Frustrating spins 1/2 on a polyhedron of 6 triangles, 3 quadrilaterals and 1 hexagon

All 10 sites have spin s = 1/2. H = Σ J Sᵢ·Sⱼ over 18 bonds:
J = 1 on 1–2, 1–6, 1–10, 2–3, 2–4, 5–6, 6–7, 8–10, 9–10
J = x on 2–6, 2–10, 3–4, 3–9, 4–5, 5–7, 6–10, 7–8, 8–9
As x rises from 0, bound the first point x* at which the ground state's total spin changes.

Bounds are rounded outwards (lower ones down, upper ones up), and the intercepts and slopes of the states' lines are rounded up. Percentages come from the printed bounds.

Write H = A + xB. For x ≤ 0, Lieb–Mattis applies to the sublattices {1,3,4,5,7,8,9} and {2,6,10}, of spins 7×1/2 = 7/2 and 3×1/2 = 3/2, so S = 2. Let E be the lowest energy with S = 2, and F that of the other 5 sectors. Certified diagonalization (<0.1 s) gives, at x = 0:
S | multiplets | energy ≥ | slope ⟨B⟩ ≤
0 | 42 | −3.118 | 0.282
1 | 90 | −3.469 | 0.695
2 | 75 | −3.635 | 1.621
3 | 35 | −1.991 | 2.122
4 | 9 | −0.251 | 2.251
5 | 1 | 2.249 | 2.251

Split B into solvable pieces, with S(…) summing spins:
  0.5 S(2,6,10)² ≥ 0.5×(1/2)×(3/2) = 0.375
  0.5 S₃·S(4,9) ≥ −0.5×(1/2)×(1 + 1) = −0.5; likewise S₄·S(3,5), S₅·S(4,7), S₇·S(5,8), S₈·S(7,9) and S₉·S(3,8)
Pairs in several pieces get their full J: 2×0.5 = 1 on 3–4, 3–9 (and pairs equivalent by symmetry). Subtract the squares' s(s+1) terms, 1.5×0.75 = 1.125. So B ≥ 0.375 − 6×0.5 − 1.125 = −3.75. By Weyl, F ≥ −3.469 − 3.75x while E's state at x = 0 gives E ≤ −3.634 + 1.621x, so x* ≥ 0.165/5.371 ≥ 0.0307.

E and F are concave, so they lie above their chords and below their states' lines ⟨A⟩ + x⟨B⟩. The spin holds while one of E's lines is under F's chords, and has changed once one of F's lines is under E's chords. A coarse scan first finds the spin changed at x = 0.5, so start there.
x = 0.5: E ≥ −2.991 with line −3.426 + 0.874x, and F ≥ −3.573 (S = 0) with line −2.776 − 1.592x.
  −3.634 + 1.621x minus F's chord is −0.165 at 0 and 0.7495 at 0.5, so x* ≥ 0.5×0.165/0.9145 ≥ 0.090.
  S = 1's line from x = 0, −3.468 + 0.695x, minus E's chord is 0.167 at 0 and −0.1295 at 0.5, so x* ≤ 0.5×0.167/0.2965 ≤ 0.29.
x = 0.2: E ≥ −3.334 with line −3.609 + 1.384x, and F ≥ −3.367 (S = 1) with line −3.429 + 0.314x.
  −3.609 + 1.384x minus F's chord is −0.14 at 0 and 0.0348 at 0.2, so x* ≥ 0.2×0.14/0.1748 ≥ 0.160.
  −3.429 + 0.314x minus E's chord is 0.206 at 0 and −0.0322 at 0.2, so x* ≤ 0.2×0.206/0.2382 ≤ 0.173.
x = 0.17: E ≥ −3.3754 with line −3.6174 + 1.4244x, and F ≥ −3.3769 (S = 1) with line −3.4409 + 0.3774x.
  −3.6174 + 1.4244x minus F's chord is −0.1484 at 0 and 0.001648 at 0.17, so x* ≥ 0.17×0.1484/0.150048 ≥ 0.1681.
  −3.4409 + 0.3774x minus E's chord is 0.1941 at 0 and −0.001342 at 0.17, so x* ≤ 0.17×0.1941/0.195442 ≤ 0.1689.
x = 0.1685: E ≥ −3.3775 with line −3.6178 + 1.4264x, and F ≥ −3.3775 (S = 1) with line −3.4415 + 0.3805x.
  −3.6178 + 1.4264x minus F's chord is −0.1488 at 0 and 0.0000484 at 0.1685, so x* ≥ 0.1685×0.1488/0.1488484 ≥ 0.1684.
  −3.4415 + 0.3805x minus E's chord is 0.00011425 at 0.1685 and −0.001415 at 0.17, so x* ≤ 0.1685 + 0.0015×0.00011425/0.00152925 ≤ 0.1687.

So 0.1684 ≤ x* ≤ 0.1687. The width is 0.18% of the lower end, and Weyl's bound reached 18% of that end. To first order in x, S = 1 would cross at (−3.469 + 3.635)/(1.621 − 0.695) ≈ 0.179. Classical spins start to cant near 0.137. Further diagonalization finds a ground state with S = 1 at x = 0.169; S = 0 at x = 0.5, 1, 1.5, 2, 3, 5 and 10.